Certifying the spin gap of 2-pyrone in the Pariser–Parr–Pople model

The molecule is C₅H₄O₂, with the SMILES O=C1C=CC=CO1. Its seven heavy atoms, numbered in that order, have one π orbital each, and the seven bonds are 1–2–…–7 and 2–7. The Hamiltonian is H = −t Σ hᵢⱼ + Σ εᵢnᵢ + U Σ nᵢ↑nᵢ↓ + Σ Vᵢⱼ(nᵢ − zᵢ)(nⱼ − zⱼ), where hᵢⱼ = Σσ (c†ᵢσ cⱼσ + h.c.) hops along a bond. Here t = 2.4 eV and U = 11.13 eV. The site energy εᵢ is −4 eV on oxygen 1, −12 eV on oxygen 7, and 0 elsewhere. The core charge zᵢ is 2 on atom 7, and 1 elsewhere. The geometry is idealized as flat, with bonds of 1.4 Å, regular rings and radial bonds from the rings. The last sum has each pair of atoms once. At r Å apart, Vᵢⱼ is the Mataga–Nishimoto form U/(1 + Ur/14.4) rounded to 0.01 eV, which at the shortest distances gives 5.35 eV at 1.40 Å, 3.87 eV at 2.425 Å and 3.52 eV at 2.80 Å.

For eight π electrons in this finite lattice model, E(S) is the lowest energy with total spin S. Which spin lies lowest, and by how much?

Bounds are rounded outwards (lower ones down, upper ones up). Gaps and percentages come from the rounded numbers.

The Hückel levels are −12.949, −5.258, −3.816, −1.927, 0.921, 2.648 and 4.380 eV, so eight free electrons close a shell below a gap of 2.848 eV. Atom by atom, the frontier orbitals are (0.36, −0.31, −0.56, −0.14, 0.45, 0.50, −0.05) at −1.927 eV and (0.23, −0.47, −0.24, 0.56, 0.03, −0.57, 0.19) at 0.921 eV.

S | multiplets | free electrons | E(S) ≤ (numerical eigenvector)
0 | 490 | −47.90 | −29.255
1 | 588 | −45.05 | −27.462
2 | 140 | −38.59 | −23.436
3 | 7 | −28.95 | −18.498

The trial states suggest Δ = E(1) − E(0) ≈ 1.793 eV, but a positive lower bound on Δ needs a lower bound on E(1) above −29.255 eV. We minimize ⟨H⟩ over moments for which ⟨A†B⟩ is a positive semidefinite matrix, and verify the dual solution in interval arithmetic. The sector enters as ⟨A†Z⟩ = 0 for Z = Σnᵢ − 8 and the total Sᶻ − S and S⁺, which annihilate a multiplet's top state. Rung 0 draws A and B from 1, cᵢσ, nᵢ, nᵢ↑nᵢ↓, cᵢ↑cᵢ↓ and the spins Sᵢ, and each later rung adds a family, all together with adjoints, spin-rotated images and i ↔ j.

rung | added | moments | seconds | E(0) ≥ | E(1) ≥ | Δ ≥ | Δ ≤
0 | – | 161 and 294 | 0.3 | −35.584 | −33.224 | −3.969 | 8.122
1 | nᵢ↓cᵢ↑ on the 7 atoms | 224 and 420 | 0.4 | −30.964 | −29.163 | 0.092 | 3.502
2 | c†c and cc on all 21 pairs (the D, Q and G conditions) | 854 and 2100 | 22 | −29.428 | −27.548 | 1.707 | 1.966
3 | Sᶻᵢcⱼ↑ + S⁻ᵢcⱼ↓ on the 7 bonds | 1000 and 2392 | 27 | −29.413 | −27.547 | 1.708 | 1.951
4 | nᵢcⱼ↑ on the 7 bonds | 1266 and 2940 | 38 | −29.387 | −27.543 | 1.712 | 1.925
5 | c†ⱼ↓cᵢ↑cᵢ↓ on the 7 bonds | 1636 and 3680 | 48 | −29.355 | −27.534 | 1.721 | 1.893

Rung 1 is the first to prove Δ > 0, and the last bracket is 9.6% as wide as the expected gap. For the other spins, rung 0 without the condition on S⁺ gives E(S) ≥ −27.147 eV for all S ≥ 2. So the ground state is a singlet, and these bounds put every other spin at least 1.721 eV higher. Here the sectors are small enough for verified Cholesky factorizations of H − E. With the numerical eigenvectors they give −29.2560 ≤ E(0) ≤ −29.2559 eV and −27.4622 ≤ E(1) ≤ −27.4621 eV, so 1.7937 ≤ Δ ≤ 1.7939 eV. The differences of each rung's two lower bounds, 1.801, 1.880, 1.866, 1.844 and 1.821 eV from rung 1 on, are only estimates. At rung 2, a rotation-invariant mixture with only ⟨S²⟩ ≥ 2 has 854 moments and gives E(1) ≥ −28.084 eV, a loss of 0.536 eV. Keeping Sᶻ = 1 but dropping the condition on S⁺ gives −27.551 eV, a loss of 0.003 eV.

Some uncertified moments at rung 5, beside the trial states', are:

moment | S = 0, optimum | S = 0, trial | S = 1, optimum | S = 1, trial
⟨Sᶻ₁⟩ | 0.000 | 0.000 | 0.224 | 0.219
⟨Sᶻ₂⟩ | 0.000 | 0.000 | −0.023 | −0.031
⟨Sᶻ₃⟩ | 0.000 | 0.000 | 0.265 | 0.278
⟨Sᶻ₄⟩ | 0.000 | 0.000 | 0.138 | 0.139
⟨Sᶻ₅⟩ | 0.000 | 0.000 | 0.028 | 0.022
⟨Sᶻ₆⟩ | 0.000 | 0.000 | 0.323 | 0.332
⟨Sᶻ₇⟩ | 0.000 | 0.000 | 0.044 | 0.041
⟨h₁₂⟩ | 1.415 | 1.436 | 1.257 | 1.287
⟨h₂₃⟩ | 0.836 | 0.812 | 1.023 | 1.016
⟨h₂₇⟩ | 0.801 | 0.803 | 0.679 | 0.678
⟨h₃₄⟩ | 1.429 | 1.453 | 0.690 | 0.658
⟨h₄₅⟩ | 0.937 | 0.917 | 1.352 | 1.376
⟨h₅₆⟩ | 1.456 | 1.482 | 0.889 | 0.883
⟨h₆₇⟩ | 0.724 | 0.702 | 0.570 | 0.560
electrons per orbital at −3.816 | 1.895 | 1.900 | 1.824 | 1.821
electrons per orbital at −1.927 | 1.780 | 1.780 | 1.149 | 1.139
electrons per orbital at 0.921 | 0.260 | 0.254 | 0.876 | 0.873
electrons per orbital at 2.648 | 0.125 | 0.120 | 0.248 | 0.244